Casimir inequalities for a spin-(3/2, ½, 3/2) Heisenberg strip with three sites, one triangle and one square per cell

Each cell n ∈ ℤ has spins aₙ, bₙ and cₙ of lengths 3/2, ½ and 3/2 (ħ = 1), and

H = Σₙ [aₙ·bₙ + bₙ·cₙ + aₙ·cₙ + bₙ·aₙ₊₁ + cₙ·bₙ₊₁].

Bound the ground-state energy per cell, e, in exact rationals by adding angular momenta.

Bounds and percentage ranges are rounded outwards (lower ends down, upper ends up), but a fraction's decimal after ≈ is rounded to the nearest. The gap and percentages come from the printed bounds.

Averaged over n, let x = ⟨aₙ·bₙ + bₙ·cₙ⟩/2, y = ⟨aₙ·cₙ⟩ and z = ⟨bₙ·aₙ₊₁ + cₙ·bₙ₊₁⟩/2, so that e = 2x + y + 2z. A block here is two groups of spins, with one coupling inside each and one between them. The pairs in a group of total length A add up to [A(A + 1) − Σs(s + 1)]/2, and groups of lengths A ≥ B have a scalar product in [−B(A + 1), AB]. A block's lowest level, averaged over its images under the lattice's symmetries, is a linear inequality on the means, and a linear program combines these.

Single bonds give x ≥ −5/4, y ≥ −15/4 and z ≥ −5/4, so e ≥ −5/2 − 15/4 − 5/2 = −35/4 = −8.75.

Blocks of three spins:
- (a₁ + b₁ + c₁)² ≥ 3/4 (spin ½ or more) puts its three pairs' sum at or above (3/4 − 2×15/4 − 3/4)/2, so 2x + y ≥ −15/4 (the last optimum had −25/4).
- b₂·(c₁ + a₃) ≥ −½×(3 + 1), so z ≥ −1 (was −5/4).
Then e = (2x + y) + 2z ≥ −15/4 − 2 = −23/4 = −5.75. An optimal point is x = −1/2, y = −11/4, z = −1. Such blocks of four, five or six gain nothing in x, y and z alone.

Bring in the uncoupled p = ⟨cₙ·aₙ₊₁⟩, q = ⟨aₙ·aₙ₊₁ + cₙ·cₙ₊₁⟩/2 and r = ⟨cₙ·aₙ₊₂⟩, which must cancel in the end:
- With c₁ + a₂ + c₂ + a₃ of length 0, 1, 2, 3, 4, 5 or 6, 8 b₂·(c₁ + a₂ + c₂ + a₃) + c₁·a₂ + c₁·c₂ + c₁·a₃ + a₂·c₂ + a₂·a₃ + c₂·a₃ is at least −15/2, −29/2, −33/2, −35/2, −35/2, −33/2 or −29/2, so 16x + y + 16z + 2p + 2q + r ≥ −35/2.
- c₁·(a₁ + b₂) ≥ −3/2×(2 + 1), so y + z ≥ −9/2.
- With a₁ + c₁ of length 0, 1, 2 or 3, −2 a₂·(a₁ + c₁) + 3 a₁·c₁ is at least 0 − 45/4 = −45/4, −3 − 33/4 = −45/4, −6 − 9/4 = −33/4 or −9 + 27/4 = −9/4, so 3y − 2p − 2q ≥ −45/4.
- c₁·a₃ ≤ 3/2×3/2, so r ≤ 9/4.
Then e = (1/5)(2x + y) + (1/10)(16x + y + 16z + 2p + 2q + r) + (2/5)(y + z) + (1/10)(3y − 2p − 2q) − (1/10)r ≥ −3/4 − 7/4 − 9/5 − 9/8 − 9/40 = −113/20 = −5.65. An optimal point is x = −1/10, y = −71/20, z = −19/20, p = −11/20, q = 17/20, r = 9/4.

Bring in the uncoupled t = ⟨aₙ·bₙ₊₁ + bₙ·cₙ₊₁⟩/2, which must cancel in the end:
- With a₂ + c₂ of length 0, 1, 2 or 3, 2 (a₂ + c₂)·(b₁ + b₂ + b₃) + 5 a₂·c₂ is at least 0 − 75/4 = −75/4, −5 − 55/4 = −75/4, −9 − 15/4 = −51/4 or −12 + 45/4 = −3/4, so 4x + 5y + 4z + 4t ≥ −75/4.
- a₁·b₂ ≤ ½×3/2, so t ≤ 3/4.
Then e = (3/32)(16x + y + 16z + 2p + 2q + r) + (1/8)(4x + 5y + 4z + 4t) + (3/32)(3y − 2p − 2q) − (3/32)r − (1/2)t ≥ −105/64 − 75/32 − 135/128 − 27/128 − 3/8 = −45/8 = −5.625. An optimal point is x = −1/16, y = −7/2, z = −1, p = 7/8, q = −1/2, r = 9/4, t = 3/4.

All two-group blocks of up to six among seven consecutive spins (ordered a₁, b₁, c₁, a₂, …), with 12 unknowns, stay at −45/8. The uncoupled p, q, r and t were picked with hindsight, by trying subsets of the means in this program's certificate.

From above, take products of blocks in which two groups at full length are coupled to their least total spin. The projection theorem gives the moments, and a bond between blocks has their product. Periods of 1, 2 and 3 cells were searched.
- Single spins, repeated every three cells: point a₁, a₂, b₂, b₃, c₃ up and b₁, c₁, c₂, a₃ down. Then x = (−3×3/4 + 3×3/4)/6 = 0, y = −9/4 and z = (−5×3/4 + 3/4)/6 = −1/2, so e ≤ −13/4 = −3.25.
- Pairs, repeated every three cells: couple a₁ with c₁ to a singlet, so that ⟨a₁·c₁⟩ = −15/4; likewise a₂ with c₂; couple a₃ with b₂ to total spin 1, pointing up, so that ⟨b₂·a₃⟩ = −5/4, ⟨aᶻ₃⟩ = 5/4 and ⟨bᶻ₂⟩ = −1/4; likewise c₃ with b₃, pointing down; point b₁ up. Then x = (4×0 + 5/16 − 5/4)/6 = −5/32, y = (−2×15/4 − 25/16)/3 = −145/48 and z = (4×0 − 5/4 − 5/8)/6 = −5/16, so e ≤ −95/24 ≈ −3.9583.
- Up to five spins, repeated every three cells: couple a₁ with c₁ to a singlet, so that ⟨a₁·c₁⟩ = −15/4; couple b₁ + c₂ (spin 2) with a₂ + b₃ (spin 2) to a singlet, so that, for example, ⟨b₁·b₃⟩ = −3/8, ⟨a₂·c₂⟩ = −27/8 and ⟨b₁·a₂⟩ = −9/8; couple b₂ + c₃ (spin 2) with a₃ to total spin ½, pointing up, so that ⟨b₂·a₃⟩ = −9/8, ⟨a₃·c₃⟩ = −27/8, ⟨bᶻ₂⟩ = 1/4, ⟨cᶻ₃⟩ = 3/4 and ⟨aᶻ₃⟩ = −1/2. Then x = 0, y = (−15/4 − 2×27/8)/3 = −7/2 and z = (−3×9/8 + 3×0)/6 = −9/16, so e ≤ −37/8 = −4.625.

Numerically, locally translation-invariant density matrices on 7 spins certify e ≥ −5.438 (1 s for the best cluster tried), and a matrix-product state of bond dimension 32 certifies e ≤ −5.218 (3 s). The gap between the rational bounds −45/8 and −37/8 is 1.00, about 19% of |e| ≈ 5.218. By the numerical bounds, the rational lower bound's own error is 18 to 41% of that gap.

The matrix-product state has x = −0.089, y = −3.295, z = −0.873, p = 0.225, q = 0.044, r = 1.284 and t = 0.600 (uncertified). Its excess over −45/8, which includes its own error, is the sum of each inequality's slack times its multiplier:

inequality | slack | multiplier | product
16x + y + 16z + 2p + 2q + r ≥ −35/2 | 0.635 | 3/32 | 0.060
4x + 5y + 4z + 4t ≥ −75/4 | 0.827 | 1/8 | 0.103
3y − 2p − 2q ≥ −45/4 | 0.827 | 3/32 | 0.078
r ≤ 9/4 | 0.966 | 3/32 | 0.091
t ≤ 3/4 | 0.150 | 1/2 | 0.075

These products, from the rounded means, add up to 0.407.